Random springs in a harmonic ABB chain: the zero-point energy

Atoms of mass 1 (A) and 1/4 (B) on the infinite ABB chain (the pattern A, B, B repeats) have one displacement x each. An A site (1/3 of all) has 2 AB bonds, and a B site has 1 AB bond and 1 BB bond. A bond costs ½K(x_i − x_j)², with K = 4 (AB) and 1 (BB). Independently, with probability 1/2, each bond has its stiffness multiplied by 1/9.
Bound the quantum ground-state energy per atom, e, with ħ = 1.

Bounds and ranges, including those in percent, are rounded outwards (lower ends down, upper ends up). Gaps and other percentages come from the printed bounds.

Let ξ = 1 or 1/9 be the factor on a bond's stiffness, so that ξ_k = ⟨ξᵏ⟩ = 5/9, 41/81, 365/729, 3281/6561. With D the force-constant matrix in mass-weighted coordinates, e = ½ tr √D per atom. This is 1.7567 to 1.7569 if every ξ = 1, and 0.5855 to 0.5857 if every ξ = 1/9. It is jointly concave in the ξ's and, as a trace norm, jointly convex in their square roots. By Jensen's inequality, the uniform crystal with ξ = 5/9 gives e ≤ 1.310, and that with ξ = 4/9 = ⟨√ξ⟩² gives e ≥ 1.171. The latter is also the energy of two pure domains, up to rounding.

At most μ₀ = 1 mode per atom can have ω > 0. The moments μ_k = tr Dᵏ per atom are sums over closed walks on the springs. Staying on one has the weight K(1/m_i + 1/m_j), and stepping to another at the same atom ±K/m. Using one bond j times brings a factor ξ_j:
μ₁ = 16ξ₁ = 80/9
μ₂ = 288ξ₂ + 96ξ₁² = 4736/27
μ₃ = 5504ξ₃ + 4224ξ₁ξ₂ = 2874880/729
μ₄ = 108032ξ₄ + 96256ξ₁ξ₃ + 41472ξ₂² + 8192ξ₁²ξ₂ ≈ 92704.07

Now 2e sums ω over the modes, and μ_k sums ω²ᵏ. By Hölder's inequality, e ≤ ½√(μ₀μ₁) ≤ 1.4908 and e ≥ ½√(μ₁³/μ₂) ≥ 1.0005. Polynomials that are nonnegative for ω ≥ 0 and have no odd power beyond ω, summed over the modes, do better:
(ω − 1.5)²(ω − 5)²(ω² + 13ω + 49.75) = ω⁶ − 62ω⁴ + 1636.9375ω² − 4119.375ω + 2798.4375 ≥ 0, so 8238.75e ≤ 2798.4375μ₀ + 1636.9375μ₁ − 62μ₂ + μ₃, or e ≤ 1.2645.
ω(ω − 3)²(ω − 5)²(79ω³ + 1264ω² + 7201ω + 15360) = 79ω⁸ − 5597ω⁶ + 145549ω⁴ − 2066175ω² + 3456000ω ≥ 0, so 6912000e ≥ 2066175μ₁ − 145549μ₂ + 5597μ₃ − 79μ₄, or e ≥ 1.0972.

Such polynomials with n double roots need the moments up to μ_2n, and the best roots are Gauss nodes. The moments are exact, from an expansion in the fluctuations of ξ with the listed number of terms.
n | μ_2n/μ_(2n−1) | terms | e ≥ | e ≤ | gap/upper bound | seconds from n − 1 to n
2 | 23.5 | 48 | 1.102 | 1.261 | 13% | 0.002
3 | 24.6 | 128 | 1.144 | 1.232 | 7.1% | 0.002
4 | 25.4 | 312 | 1.158 | 1.215 | 4.7% | 0.002
5 | 26.0 | 712 | 1.166 | 1.208 | 3.5% | 0.004
6 | 26.4 | 1568 | 1.171 | 1.202 | 2.6% | 0.005
8 | 27.1 | 7072 | 1.1785 | 1.1970 | 1.5% | 0.02
10 | 27.5 | 30208 | 1.1833 | 1.1953 | 1.0% | 0.1
12 | 27.8 | 125312 | 1.1858 | 1.1940 | 0.69% | 0.4
14 | 28.0 | 511488 | 1.1871 | 1.1932 | 0.51% | 2
16 | 28.1 | 2068992 | 1.1881 | 1.1928 | 0.39% | 9
In all, 1.1881 ≤ e ≤ 1.1928.

The random mixture lies 1.4% to 1.9% above two pure domains. At other probabilities, with n = 15:
probability | μ₁ | μ₂ | e ≥ | e ≤ | excess over domains
0.1 | 656/45 | 339.25 | 1.6454 | 1.6488 | 0.3% to 0.6%
0.25 | 112/9 | 7424/27 | 1.4769 | 1.4814 | 0.8% to 1.2%
0.75 | 16/3 | 256/3 | 0.8889 | 0.8945 | 1.1% to 1.9%
0.9 | 3.2 | 35.84 | 0.7061 | 0.7110 | 0.4% to 1.2%